A bulk donor with Rashba coupling, in a Zeeman field

In effective atomic units, H = ½p² + 0.6(σ_xp_y − σ_yp_x) − 0.2σ_z − 1/r, with Pauli matrices σ. Enclose E, the lowest level with J_z = L_z + σ_z/2 = 1/2 and even parity in z, in the 3D continuum.

Bounds, including intermediate ones, are rounded outwards (lower ones down, upper ones up). Gaps and percentages come from the printed numbers.

Without the attraction, H₀ has the lowest band ½p² − √((0.6p_y)² + (0.6p_x)² + 0.2²). At its minimum the spin makes an angle with the field whose cosine is 5/9, and the energy is E₀ = −0.6²/2 − 0.2²/0.72 = −53/225.

Absorbing the coupling into a matrix gauge field costs at most (0.36 + 0.36)/2, so the diamagnetic inequality gives E ≥ −0.5 − 0.36 − 0.2 = −1.06. Giving 0.315p² to the attraction puts its lowest level in this sector, n = 1, at −0.5/0.63. Then the band of H₀ − 0.315p² starts at −0.6²/0.74 − 0.37·0.2²/0.72 ≥ −0.5071. Together, E ≥ −1.3008. From above, the trial function e^(−λr) with nℓ, m, spin = 1s, 0, ↑ has ⟨H⟩ = 0.5λ² − λ − 0.2, and λ = 1 gives E ≤ −0.7.

To prove E ≥ ε, show that H − ε has no negative eigenvalue. For a share t of the kinetic energy, write H − ε = [t(p² + λ²)/2 − 1/r] + W. The bracket is diagonal in the Sturmians, which are Coulomb functions with the common exponent λ and ⟨1/r⟩ = 1. Its entries are tλn − 1, with n = radial nodes + ℓ + 1, so only the first few are negative. If W ≥ 0, then W ≥ WP(PWP)⁻¹PW for any projector P (Aronszajn), and with P on a few Sturmians that leaves a finite matrix. For one function φ, with w = ⟨s, Wφ⟩ on each Sturmian s, the determinant changes sign, so that one negative eigenvalue is lifted, if ⟨φ, Wφ⟩ + Σw²/(tλn − 1) < 0. Sturmians left out of a table have w = 0.

Take t = 0.53, λ = 1.5 and ε = −1.006. Then the band of H₀ − 0.265p² starts at −0.6²/0.94 − 0.47·0.2²/0.72 ≥ −0.40909. That is at least ε + tλ²/2 = −0.40975, so W ≥ 0. For the single Sturmian φ with nℓ, m, spin = 1s, 0, ↑,
  Wφ = [0.705/r − 0.119 + 0.6(σ_xp_y − σ_yp_x) − 0.2σ_z]φ.
The table has each operator's element between s and φ at λ = 1. By scaling, w is their sum with the weights −0.119/1.5 ≈ −0.079333, 0.6 and −0.2/1.5 ≈ −0.13333, plus 0.705 for s = φ.
s (nℓ, m, spin) | overlap | σ_xp_y − σ_yp_x | σ_z | w | tλn − 1 | w²/(tλn − 1)
1s, 0, ↑ | 1 | 0 | 1 | 0.4923 | −0.205 | −1.182
2s, 0, ↑ | −√2/2 | 0 | −√2/2 | 0.1504 | 0.59 | 0.03834
2p, 1, ↓ | 0 | −1 | 0 | −0.6000 | 0.59 | 0.6102
The last column and ⟨φ, Wφ⟩ = 0.4923 add up to −0.041 < 0. That lifts the bracket's only negative entry, so E ≥ −1.006.

A mixture φ = Σ c·s does better, at t = 0.47, λ = 1.5 and ε = −0.917. Then the band of H₀ − 0.235p² starts at −0.6²/1.06 − 0.53·0.2²/0.72 ≥ −0.36907. That covers ε + tλ²/2 = −0.38825. With ⟨X⟩ for ⟨s, Xφ⟩ at λ = 1.5,
  w = ⟨s, Wφ⟩ = 0.795·n·c − 0.208⟨1⟩ + 0.6⟨σ_xp_y − σ_yp_x⟩ − 0.2⟨σ_z⟩.
s (nℓ, m, spin) | c | ⟨1⟩ | ⟨σ_xp_y − σ_yp_x⟩ | ⟨σ_z⟩ | w | tλn − 1 | w²/(tλn − 1)
1s, 0, ↑ | 20 | 14.7475 | −6.00000 | 14.7475 | 6.2830 | −0.295 | −133.82
2s, 0, ↑ | −3 | −13.428 | 1.4142 | −13.428 | 1.5571 | 0.41 | 5.9136
2p, 1, ↓ | 6 | 8.66667 | −20.8165 | −8.66667 | −3.0192 | 0.41 | 22.233
3s, 0, ↑ | 0 | 2.4495 | 3.4641 | 2.4495 | 1.0791 | 1.115 | 1.0444
3p, 1, ↓ | −1 | −6.00000 | 4.24264 | 6.00000 | 0.20858 | 1.115 | 0.0390
3d, 0, ↑ | 1 | 2.0000 | −4.8990 | 2.0000 | −1.3704 | 1.115 | 1.6843
4s, 0, ↑ | 0 | 0 | −1.0000 | 0 | −0.60000 | 1.82 | 0.198
4p, 1, ↓ | 0 | 1.0541 | 0.25820 | −1.0541 | 0.14649 | 1.82 | 0.0118
4d, 0, ↑ | 0 | −0.81650 | 1.0000 | −0.81650 | 0.93313 | 1.82 | 0.478
4f, 1, ↓ | 0 | 0 | −1.8974 | 0 | −1.1384 | 1.82 | 0.712
Here Σ cw = 101.3 and the last column sums to −101.5. Their total is negative, so E ≥ −0.917.

Now P takes all Sturmians with n ≤ N. The upper bound is Rayleigh–Ritz's in the same shells, with its own λ, and both are checked in interval arithmetic.
N | functions | λ | t | lower | upper | gap/binding | seconds, given λ
1 | 1 | 1.4 | 0.57 | −1.002 | −0.70 | 0.45 | 0.009
2 | 3 | 1.3 | 0.56 | −0.9186 | −0.896 | 0.033 | 0.009
3 | 6 | 1.4 | 0.52 | −0.91266 | −0.9100 | 0.0039 | 0.009
5 | 15 | 1.4 | 0.52 | −0.9118787 | −0.911862 | 2.5e-5 | 0.009
7 | 28 | 1.4 | 0.52 | −0.911874538 | −0.911874452 | 1.3e-7 | 0.01
The binding energy obeys 0.676318896 ≤ E₀ − E ≤ 0.676318983, and relative gaps use its lower end. The earlier lower bounds fall short of the best upper one by 22% (diamagnetic inequality), 58% (shared kinetic energy), 14% (one-function projection) and 0.76% (mixture).

Perturbation theory from −1/2 adds −0.2 at first order, and −0.36 (ℓ = 1) at second order. Its total, −1.060, is below the best lower bound by 22% of the binding energy.

Keeping only the lowest angular momenta, at N = 5 and the same λ, with t searched afresh:
max ℓ | its weight in ψ at N = 7 (uncertified) | lower | upper
0 | 0.8275 | −1.001 | −0.69
1 | 0.1602 | −0.9172 | −0.900
2 | 0.0113 | −0.91249 | −0.9106
3 | 8.6e-4 | −0.911902 | −0.911797

The best Ritz function's moments (uncertified), with the first trial's in brackets, are ⟨1/r⟩ ≈ 1.12 (1.00), ⟨r⟩ ≈ 1.30 (1.50), ⟨σ_xp_y − σ_yp_x⟩ ≈ −0.715 (0) and ⟨σ_z⟩ ≈ 0.678 (1.00).

Other levels, bounded the same way:
sector | level | lower | upper | level − E ≥ | ≤
J_z = −1/2, even in z | 1 | −0.73844 | −0.73843 | 0.17343 | 0.17345
J_z = 3/2, even in z | 1 | −0.51046 | −0.51045 | 0.40141 | 0.40143
J_z = −3/2, even in z | 1 | −0.46101 | −0.46098 | 0.45086 | 0.45090

Varying the Zeeman field:
Zeeman field | E₀ | binding at least | at most
0 | −0.18 | 0.61631 | 0.61632
0.1 | −349/1800 | 0.65470 | 0.65471
0.2 | −53/225 | 0.67631 | 0.67632
0.4 | −0.4 | 0.66086 | 0.66087
0.8 | −0.8 | 0.60611 | 0.60612
So the binding energy isn't monotonic in it.